The Al–N π bond order in HAlN⁻ from energy bounds alone

HAlN⁻ is linear, in the order H–Al–N along z. It has Al–H = 1.62 Å and Al–N = 1.69 Å. Ĥ is the Coulomb Hamiltonian of 10 electrons (12 more are frozen) in 9 orbitals: 5σ² 6σ² 7σ² 2π⁴ of Hartree–Fock (RHF) in aug-cc-pVDZ, and the 4 virtual combinations closest to the STO-3G space. Its rounded integrals define a finite-basis problem, not the continuum one. Energies are in mEh, with totals counted from E(RHF) = −296.814 Eh. The Fock levels are 5σ −698 (82% on N), 6σ −340 (58% on H), 7σ −152 (73% on N), 2π −77 (72% on N), 8σ 455 (55% on Al), 3π 473 (71% on Al) and 9σ 959 (67% on Al). Percentages are uncertified weights of orbitals on atoms and, below, of vectors in excitations i → a of the RHF determinant (only the largest are listed).

ψ is the lowest of 1436 ¹A₁ states (in C₂v), and A is the Al–N π bond order, ½(u†v + v†u) summed over spin, for their atomic p_x orbitals u and v. Operators are projected on these states. Atomic orbitals are the valence STO-3G functions, projected on the active orbitals and Löwdin-orthogonalized. Enclose ⟨A⟩ in ψ from the concavity of the lowest energy of Ĥ + λA, using a sharp floor under the second level and these trial states, found anew at each λ in fixed orbitals: configuration interaction truncated by excitation rank. Bounds are rounded outwards. Widths are taken from the printed bounds; other table entries, intermediate steps and diagnostics use unrounded values.

As exceptions, the worked example's bounds on ⟨A⟩, its δ, each λ* and ratios quoted in the text come from the printed numbers. The Ritz bound U is rounded up, and Temple's L down.

The RHF value is 0.901. A's spectrum lies between A₋ = −1 and A₊ = 1. With ψ as a trial state, the lowest ¹A₁ level of Ĥ + λ(A − 0.9) obeys E₀(λ) ≤ E₀(0) + λ(⟨A⟩ − 0.9). So ⟨A⟩ is enclosed by a Ritz bound U ≥ E₀(0) and Temple's L = E − σ²/(β − E) ≤ E₀(±λ), where E and σ are a trial state's mean energy and spread. β is the second level (at λ = 0, 91% 2π → 3π) rounded down, and is proved by an untimed Cholesky factorization after lifting the lowest state. λ is in mEh.

CISDTQ5 (1163 functions) has U = −107.27. At λ = 50, L = −109.822 − 17.468²/(122 + 109.822) ≈ −111.14, so ⟨A⟩ ≥ 0.9 + (−111.14 + 107.27)/50 ≈ 0.822. At λ = −100, L = −105.594 − 17.040²/(177 + 105.594) ≈ −106.63, so ⟨A⟩ ≤ 0.9 + (−107.27 + 106.63)/100 ≈ 0.894.
λ | E | σ | β | L | ⟨A⟩
−500 | −120.56 | 15.7 | 171 | −121.41 | ≤ 0.929
−200 | −106.95 | 16.7 | 180 | −107.92 | ≤ 0.904
−100 | −105.59 | 17.0 | 177 | −106.63 | ≤ 0.894
−50 | −105.96 | 17.2 | 172 | −107.03 | ≤ 0.896
−20 | −106.62 | 17.3 | 165 | −107.73 | ≤ 0.923
0 | −107.28 | 17.3 | 157 | −108.42 | –
10 | −107.68 | 17.4 | 151 | −108.85 | ≥ 0.742
20 | −108.13 | 17.4 | 145 | −109.33 | ≥ 0.797
50 | −109.82 | 17.5 | 122 | −111.14 | ≥ 0.822
100 | −114.02 | 17.6 | 76 | −115.65 | ≥ 0.816
200 | −130.72 | 18.0 | −39 | −134.27 | ≥ 0.765

Summed over excited states, the uncertified curvature −E₀″(0) is χ = 2×0.153²/265 (91% 2π → 3π) + 2×0.0884²/289 (56% 7σ → 8σ) + 2×0.107²/715 (34% 7σ 2π → 8σ 3π) + 2×0.132²/841 (28% 2π² → 3π²) + … ≈ 0.000489. If the uncertainty δ = U − L(0) = 1.15 and χ stayed constant, ±λ would give a width of 2δ/λ + χλ, which is least, 0.067, at λ* = √(2.30/0.000489) ≈ 69. Of the actual 0.072, rounding aside, about 48% comes from curvature, 48% from the errors of L and the rest from the error of U.

For each trial space, trying round λ in a range set by λ*, the excitation gap and A's spread, and with the width in units of 0.0389, the distance from RHF's 0.9014 to the uncertified true 0.8625:
trial | dimension | ms each | δ | λ* | best λ tried | lower | upper | width
RHF | 1 | <0.1 | 860 | 1900 | 100, −1000 | A₋ | A₊ | 51
CISD | 78 | 0.4 | 88 | 600 | 500, −1000 | −0.6 | A₊ | 41
CISDT | 298 | 2 | 55 | 470 | 100, −1000 | 0.07 | 1.00 | 24
CISDTQ | 751 | 25 | 9.5 | 200 | 100, −200 | 0.65 | 0.93 | 7.2
CISDTQ5 | 1163 | 110 | 1.1 | 69 | 50, −100 | 0.822 | 0.894 | 1.9
CISDTQ56 | 1380 | 180 | 0.13 | 23 | ±20 | 0.850 | 0.873 | 0.59

From CISDTQ5 to CISDTQ56, δ shrinks 8.5-fold and the width 3.1-fold. The RHF value, 0.9014, is first excluded by CISDTQ5, and CISDTQ56 proves that correlation in this space lowers ⟨A⟩ by 0.028 to 0.052. Of the uncertified shift, −0.0389, changes of occupation (chiefly 6σ −0.024, 7σ −0.049, 2π −0.115, 8σ +0.061 and 3π +0.119) supply −0.0526. The other 0.0137 is off-diagonal, A_pq times the density matrix, with its largest term from 2π–3π (2×0.216×0.0315 ≈ 0.014).

Varying Al–N, with new orbitals but λ kept near its best value above, CISDTQ56 gives:
Al–N | RHF value | β − U | δ | λ | lower | upper
1.50 Å | 0.923 | 307 | 0.069 | ±20 | 0.876 | 0.892
1.69 Å | 0.901 | 264 | 0.13 | ±20 | 0.850 | 0.873
2.00 Å | 0.797 | 198 | 0.22 | ±20 | 0.779 | 0.819
2.30 Å | 0.548 | 141 | 0.069 | ±10 | 0.671 | 0.702
2.70 Å | 0.345 | 84 | 0.0065 | ±10 | 0.467 | 0.502

So ⟨A⟩ falls at each step from 1.50 Å to 2.70 Å.